Is there a gap in a qutrit chain with the move 10 ↔ 21?

Each site of an infinite chain has the states |0⟩, |1⟩, |2⟩, and H = Σhᵢ, where hᵢ acts on 2 consecutive sites as 2P₁ + P₂, with orthogonal projectors on
P₁: 3|10⟩ − 2|21⟩
P₂: |11⟩
Bound Δ, the infimum of the positive spectrum over all finite defects and domain walls between zero-energy states.

All bounds are rounded outwards (lower ones down, upper ones up).

The moves conserve the count N(1). Up to period 3, the repeating patterns on which no term acts are 0, 2, 02, 002, 012 and 022.

Upper bounds. H maps a finite defect in such patterns only to other shapes and positions of it, and any positive level among these is at least Δ. A search of hundreds of defects for low levels gave these examples:
- …000 1100 222…, …000 1210 222… and …000 1221 222… form a closed class, which stays in place. On it 13H = [[31,−12,0], [−12,26,−12], [0,−12,8]]. Here the lowest level is at most 0.06989, a root of 169x³ − 845x² + 974x − 64.
- …000 11000 222…, …000 12100 222…, …000 12210 222… and …000 12221 222… form a closed class, which stays in place. On it 13H = [[31,−12,0,0], [−12,26,−12,0], [0,−12,26,−12], [0,0,−12,8]]. Here the lowest level is at most 0.02600, a root of 2197x⁴ − 15379x³ + 32760x² − 20540x + 512.
- …000 110000 222…, …000 121000 222…, …000 122100 222…, …000 122210 222… and …000 122221 222… form a closed class, which stays in place. On it 13H = [[31,−12,0,0,0], [−12,26,−12,0,0], [0,−12,26,−12,0], [0,0,−12,26,−12], [0,0,0,−12,8]]. Here the lowest level is at most 0.01051.
- …222 110000 222… reaches more than 1000 shapes. Keeping 3, 10, 40, 200, 1000 of them, always adding the narrowest neighbour (widths up to 6, 7, 13, 45, 205), and minimizing ⟨H²⟩/⟨H⟩, which ignores zero modes, gives Δ ≤ 2.16, 1.04, 0.0488, 0.00672, 0.00672.

On 3 sites, h₁+h₂ splits the strings on which it acts into connected classes:
010 021 (and 1 more with this spectrum): [[18,−12], [−12,8]]/13, eigenvalues 0, 2
011 (and 1 more with this spectrum): 1
100 210 221: [[18,−12,0], [−12,26,−12], [0,−12,8]]/13, eigenvalues 0, 14/13, 38/13
101 211: [[18,−12], [−12,21]]/13, characteristic polynomial 13x² − 39x + 18, eigenvalues (39 − 3√65)/26, (39 + 3√65)/26
110 121: [[31,−12], [−12,8]]/13, characteristic polynomial 13x² − 39x + 8, eigenvalues (39 − √1105)/26, (39 + √1105)/26
111: 2

On 4 sites, h₁+h₂+h₃ has these lowest classes:
0110 0121 (and 1 more with this spectrum): [[31,−12], [−12,8]]/13, characteristic polynomial 13x² − 39x + 8, eigenvalues (39 − √1105)/26, (39 + √1105)/26
1001 2101 2211: [[18,−12,0], [−12,26,−12], [0,−12,21]]/13, characteristic polynomial 169x³ − 845x² + 1104x − 324, eigenvalues 0.414, 1.50, 3.08
1010 1021 2110 2121: [[36,−12,−12,0], [−12,26,0,−12], [−12,0,39,−12], [0,−12,−12,16]]/13, characteristic polynomial (x − 2)(169x³ − 1183x² + 2028x − 288), eigenvalues 0.156, 2, 2.54, 4.30
1100 1210 1221: [[31,−12,0], [−12,26,−12], [0,−12,8]]/13, characteristic polynomial 169x³ − 845x² + 974x − 64, eigenvalues 0.0699, 1.65, 3.28

Lower bounds. Let εₘ be the least nonzero level of m consecutive terms with open ends. Terms more than 1 apart commute, so their products are ≥ 0, and ‖h‖ ≤ 2. Squaring the block and adding its translates, as Knabe did, then gives Δ ≥ (mεₘ − 2)/(m − 1), which no length below makes positive. A semidefinite program also looks for a γ for which H² − γH splits into positive m-term pieces and positive distant products, so Δ ≥ γ.
m | largest matrix | εₘ ≥ | in the class of | unknowns in the program | γ | seconds
2 | 3 | 0.2214 | 110 | 2 | fails (≈ −0.52) | 0.01
3 | 4 | 0.0698 | 1100 | 14 | fails (≈ −0.16) | 0.03
4 | 6 | 0.0259 | 11000 | 68 | fails (≈ −0.075) | 0.07
5 | 9 | 0.0105 | 110000 | 287 | fails (≈ −0.039) | 0.3
6 | 12 | 0.00443 | 1100000 | 1135 | fails (≈ −0.022) | 1
7 | 18 | 0.00191 | 11000000 | 4343 | fails (≈ −0.012) | 21

So Δ ≤ 0.00672, and none of these lower bounds is positive.